Five neutrons in the 0j15/2 shell with a delta force: bounds on the ground state

Five neutrons occupy one j = 15/2 orbit, a finite basis of 16 states. In MeV,
H = −2 n₀ − 0.49 n₂ − 0.27 n₄ − 0.18 n₆ − 0.13 n₈ − 0.09 n₁₀ − 0.06 n₁₂ − 0.04 n₁₄,
where n_J counts the pairs of angular momentum J = 0, 2, …, 14. The pair energies are those of an attractive contact force, scaled and rounded. Bound E, the lowest of the 190 levels with any total spin I.

Bounds are rounded outwards (lower ones down, upper ones up), and the certificate's collected terms down. Gaps and percentages come from the printed numbers.

⟨H⟩ depends only on the mean n_J ≥ 0, so minimizing it under any conditions that every state obeys bounds E from below. There are 5·4/2 = 10 pairs, so E ≥ 10·(−2) = −20. That minimum has n₀ = 10.

The square of the rank-k multipole operator (k = 1, …, 15) can't be negative. Recoupled into pairs, it is G_k = 5 + 2 Σ R_k(J) n_J ≥ 0, with R_k(J) = −16{15/2 15/2 J; 15/2 15/2 k} (a 6j symbol). With v particles unpaired (the seniority), the quasi-spin Casimir gives n₀ = (5 − v)(13 − v)/32. The levels divide into 1 with v = 1, 27 with v = 3 and 162 with v = 5, so n₀ ≤ 3/2.

Of these 16 inequalities the minimum violates nine. Each step imposes the violated one that raises the bound most. Only the closest runners-up are named, and bounds come from the unrounded minima.
1. G₁₅ ≈ 5 − 2 n₀ − 1.3725 n₂ − 0.5635 n₄ − 0.1342 n₆ − 0.0175 n₈ − 0.0011 n₁₀ − 3×10⁻⁵ n₁₂ − 2×10⁻⁷ n₁₄ is −15 there. Imposing G₁₅ ≥ 0 gives E ≥ −5.86, at n₀ ≈ 2.43 and n₈ ≈ 7.57. In its place, n₀ ≤ 3/2 would give −7.17, G₃ (which was −15) would give −10.36 and G₅ (which was −15) would give −10.38.
2. Imposing n₀ ≤ 3/2 gives E ≥ −4.75, at n₀ = 3/2, n₂ ≈ 0.694 and n₆ ≈ 7.81. In its place, G₁₃ (which was −3.7) would give −5.45, G₁ (which was −6.5) would give −5.64 and G₅ (which was −3.9) would give −5.69.
3. G₁ = 5 − (510 n₀ + 486 n₂ + 430 n₄ + 342 n₆ + 222 n₈ + 70 n₁₀ − 114 n₁₂ − 330 n₁₄)/255 is −9.8 there. Imposing G₁ ≥ 0 gives E ≥ −4.35, at n₀ = 3/2, n₂ ≈ 1.11, n₆ ≈ 3.59 and n₁₄ ≈ 3.80. In its place, G₁₃ (which was −3.6) would give −4.63.
4. G₇ ≈ 5 − 2 n₀ + 0.0706 n₂ + 0.7365 n₄ − 0.6279 n₆ + 0.0953 n₈ + 0.3192 n₁₀ − 0.4519 n₁₂ − 0.3395 n₁₄ is −1.47 there. Imposing G₇ ≥ 0 gives E ≥ −4.34, at n₀ = 3/2, n₂ ≈ 1.26, n₆ ≈ 1.75, n₈ ≈ 2.01 and n₁₄ ≈ 3.48. In its place, G₁₃ (which was −0.22) would give −4.34.
5. G₅ = 5 − (25194 n₀ + 9386 n₂ − 8758 n₄ − 7462 n₆ + 6738 n₈ + 4914 n₁₀ − 9438 n₁₂ + 11154 n₁₄)/12597 is −2.06 there. Imposing G₅ ≥ 0 gives E ≥ −4.32, at n₀ = 3/2, n₂ ≈ 0.7924, n₄ ≈ 1.016, n₆ ≈ 2.478, n₈ ≈ 0.4181 and n₁₄ ≈ 3.795.
6. G₃ = 5 − (881790 n₀ + 642694 n₂ + 194470 n₄ − 236642 n₆ − 400722 n₈ − 164970 n₁₀ + 294294 n₁₂ + 248430 n₁₄)/440895 is −0.032 there. Imposing G₃ ≥ 0 gives E ≥ −4.32, at n₀ = 3/2, n₂ ≈ 0.784, n₄ ≈ 1.01, n₆ ≈ 2.48, n₈ ≈ 0.434 and n₁₄ ≈ 3.79.
Now all 16 hold, and G₁₅ is no longer tight. For a certificate, subtract the conditions with rounded multipliers, collect terms, and give all 10 pairs the lowest coefficient:
H ≥ H − 1.321 (3/2 − n₀) − 0.1202 G₁ − 0.02793 G₇ − 0.05491 G₅ − 0.09435 G₃
≥ −3.4685 − 0.0843 n₀ − 0.0845 n₂ − 0.0845 n₄ − 0.0845 n₆ − 0.0844 n₈ − 0.0799 n₁₀ − 0.0793 n₁₂ − 0.0843 n₁₄
≥ −3.4685 − 10·0.0845 ≥ −4.32.
Leaving out one group at a time, the linear program falls to −7.15 without the odd-rank G_k and to −5.01 without seniority, and can spare the even-rank G_k.

Trial states in this sector bound E from above. The best vector in 190 determinants (20 ms), with n_J ≈ 1.50, 0.35, 0.65, 0.93, 1.22, 1.49, 1.78, 2.08, gives E ≤ −3.99. (The state of seniority 1 does as well, to two decimals.) The best vector's excess of 0.33 MeV over −4.32 comes from the certificate's terms (multiplier times value in the unrounded state), led by 0.1202·1.00 for G₁ (36%), 0.09435·1.00 for G₃ (29%), 0.05491·1.00 for G₅ (17%), 0.02793·1.00 for G₇ (8%) and 0.0052·1.78 for n₁₂ (3%). The other 7% is rounding and smaller terms.

For O of the form a†a†a† (T1) or a†a†a (T2), the three-body terms of O†O + OO† ≥ 0 cancel, which leaves 40 matrix conditions on the n_J, of size ≤ 8. Step 6 violates 20, above all T2 at rank 9/2. That one implies −55 n₀ + 8 n₂ + 73 n₄ + 39 n₆ + 8 n₈ + 31 n₁₀ + 102 n₁₂ − 58 n₁₄ ≥ 0, where step 6 has −122, and this cut alone gives −4.31. With all 40, a minimum (uncertified) has n_J ≈ 1.50, 0.85, 0.73, 1.13, 1.17, 0.92, 1.33, 2.36.
conditions | E ≥ | gap | time
sum rules | −20.00 | 602% | <1 ms
linear program | −4.32 | 12% | 2 ms
+ T1 | −4.32 | 12% | 30 ms
+ T2 | −4.23 | 9.0% | 0.1 s
Gaps to the upper bound are shares of the 2.66 MeV of binding below −1.33, the mean energy of all states. So −4.23 ≤ E ≤ −3.99 MeV, with the lower bound from the T2 row, whose own certificate isn't printed.

Adding ⟨H⟩ ≤ −3.99 and extremizing each n_J encloses its mean in the true lowest state.
J | linear program | + T1, T2
0 | 1.25 to 1.50 | 1.33 to 1.50
2 | 0.00 to 1.68 | 0.00 to 1.29
4 | 0.00 to 3.22 | 0.00 to 2.39
6 | 0.00 to 3.27 | 0.00 to 2.51
8 | 0.00 to 4.37 | 0.00 to 3.64
10 | 0.00 to 5.12 | 0.00 to 4.29
12 | 0.00 to 5.12 | 0.11 to 3.70
14 | 0.00 to 4.75 | 0.05 to 3.36
An average state has n₀ = 1/12, so the lowest one has at least 15.9 times as many J = 0 pairs.